Seven quantum particles joined as a network of 12 bonds: bounds from springs

Seven distinguishable particles of mass 1 move in the three-dimensional continuum at zero total momentum. They are bonded along 12, 13, 14, 16, 23, 24, 26, 27, 37, 47, 56, 67, and H = Σpᵢ²/2mᵢ + Σ_bonds v(r), with ħ = 1. Bound the ground-state energy E for v = −1/r and v = r.

Bounds are rounded outwards (lower ones down, upper ones up), and the constants in their formulas in the safe direction. Percentages come from the printed numbers.

If the kinetic energy is at least Σap², with each p conjugate to its bond, then E is at least the sum of the lowest levels e(a) of ap² + v. The naive split divides each particle's 1/2m equally among its bonds. Any springs kr²/2 on the bonds give a split that wastes nothing: if their ground state has ⟨r²⟩ = (3/2)D on a bond, then a = kD²/2 and p = Σₗ⟨rₗ·r⟩pₗ/⟨r²⟩ (optimized Hall–Post). In the tables D, a and e are rounded down in turn, and sums count each bond of a row. For k = 1 the normal modes' z = ω² solve (z − 3)(z − 4)(z − 6)(z³ − 11z² + 33z − 21) = 0, and are 0.867, 3, 3.86, 4, 6, 6.27, so Σω = ΣD ≈ 11.58.
bonds | naive a | D | a
12, 27 | 1/8 + 1/10 = 9/40 | 0.862372 | 0.371842
13, 14, 37, 47 | 1/8 + 1/6 = 7/24 | 0.974621 | 0.474943
16, 67 | 1/8 + 1/8 = 1/4 | 0.948288 | 0.449625
23, 24 | 1/10 + 1/6 = 4/15 | 0.928745 | 0.431283
26 | 1/10 + 1/8 = 9/40 | 0.902412 | 0.407173
56 | 1/2 + 1/8 = 5/8 | 1.302341 | 0.848046

For v = −1/r, scaling gives e(a) = −0.25/a. The best springs obey k ∝ 1/D^(3/2), solved by iteration (0.06 s) and rounded.
bond | naive e | e at k = 1 | tuned k | D | a | e
12 (×2) | −1.1112 | −0.6724 | 1 | 0.9123 | 0.4161 | −0.6009
13 (×4) | −0.8572 | −0.5264 | 0.77 | 1.0841 | 0.4524 | −0.5527
16 (×2) | −1.0000 | −0.5561 | 0.8 | 1.0611 | 0.4503 | −0.5552
23 (×2) | −0.9375 | −0.5797 | 0.86 | 1.0080 | 0.4369 | −0.5723
26 | −1.1112 | −0.6140 | 0.89 | 0.9856 | 0.4322 | −0.5785
56 | −0.4000 | −0.2948 | 0.17 | 2.9651 | 0.7473 | −0.3346
Summing over bonds gives E ≥ −11.0374 (naive), −6.6308 (k = 1) and −6.5807 (tuned k). Parabolas α + 0.153 kr²/2 that touch v lie above it, so envelope theory gives Σα + (3/2)Σω ≤ −8.7774 + 14.9652 × √0.153, and E ≤ −2.9237. A Gaussian with variances sD has ⟨H⟩ ≤ 3.7413/s − 9.1413/√s, so E ≤ −5.5838 at s = 0.67. Write it as exp(−ρ²/4s). Any function of this hyperradius ρ sees at most −0.83140∇² − 37.140/ρ in 18 dimensions, the operator that reproduces those terms, so E ≤ −5.7408.
Thus −6.5807 ≤ E ≤ −5.7408. Relative to the best upper bound, the three splits fall short by 92%, 16% and 15%, and the envelope misses by 49%. Tuning the springs closes 6% of the gap left at k = 1.

For v = r, scaling gives e(a) ≥ 2.3381 a^(1/3). The best springs obey k ∝ 1/√D, solved by iteration (0.06 s) and rounded.
bond | naive e | e at k = 1 | tuned k | D | a | e
12 (×2) | 1.422 | 1.68131 | 1 | 0.875298 | 0.383073 | 1.69807
13 (×4) | 1.550 | 1.82421 | 0.93 | 1.003616 | 0.468368 | 1.81576
16 (×2) | 1.472 | 1.79121 | 0.95 | 0.973136 | 0.449821 | 1.79147
23 (×2) | 1.504 | 1.76651 | 0.96 | 0.949477 | 0.432723 | 1.76847
26 | 1.422 | 1.73296 | 0.98 | 0.919190 | 0.414006 | 1.74260
56 | 1.999 | 2.21310 | 0.77 | 1.471697 | 0.833868 | 2.20070
Summing over bonds gives E ≥ 18.417 (naive), 21.72096 (k = 1) and 21.72236 (tuned k). Parabolas α + 0.835 kr²/2 that touch v lie above it, so envelope theory gives Σα + (3/2)Σω ≤ 7.670 + 16.786 × √0.835, and E ≤ 23.009. A Gaussian with variances sD has ⟨H⟩ ≤ 4.1963/s + 19.105 √s, so E ≤ 21.785 at s = 0.578. Functions of its hyperradius see at most −0.93252∇² + 4.5661 ρ in 18 dimensions, so E ≤ 21.772.
Thus 21.72236 ≤ E ≤ 21.772. Relative to the best upper bound, the three splits fall short by 15%, 0.23% and 0.23%, and the envelope misses by 5.7%. Tuning the springs closes 3% of the gap left at k = 1.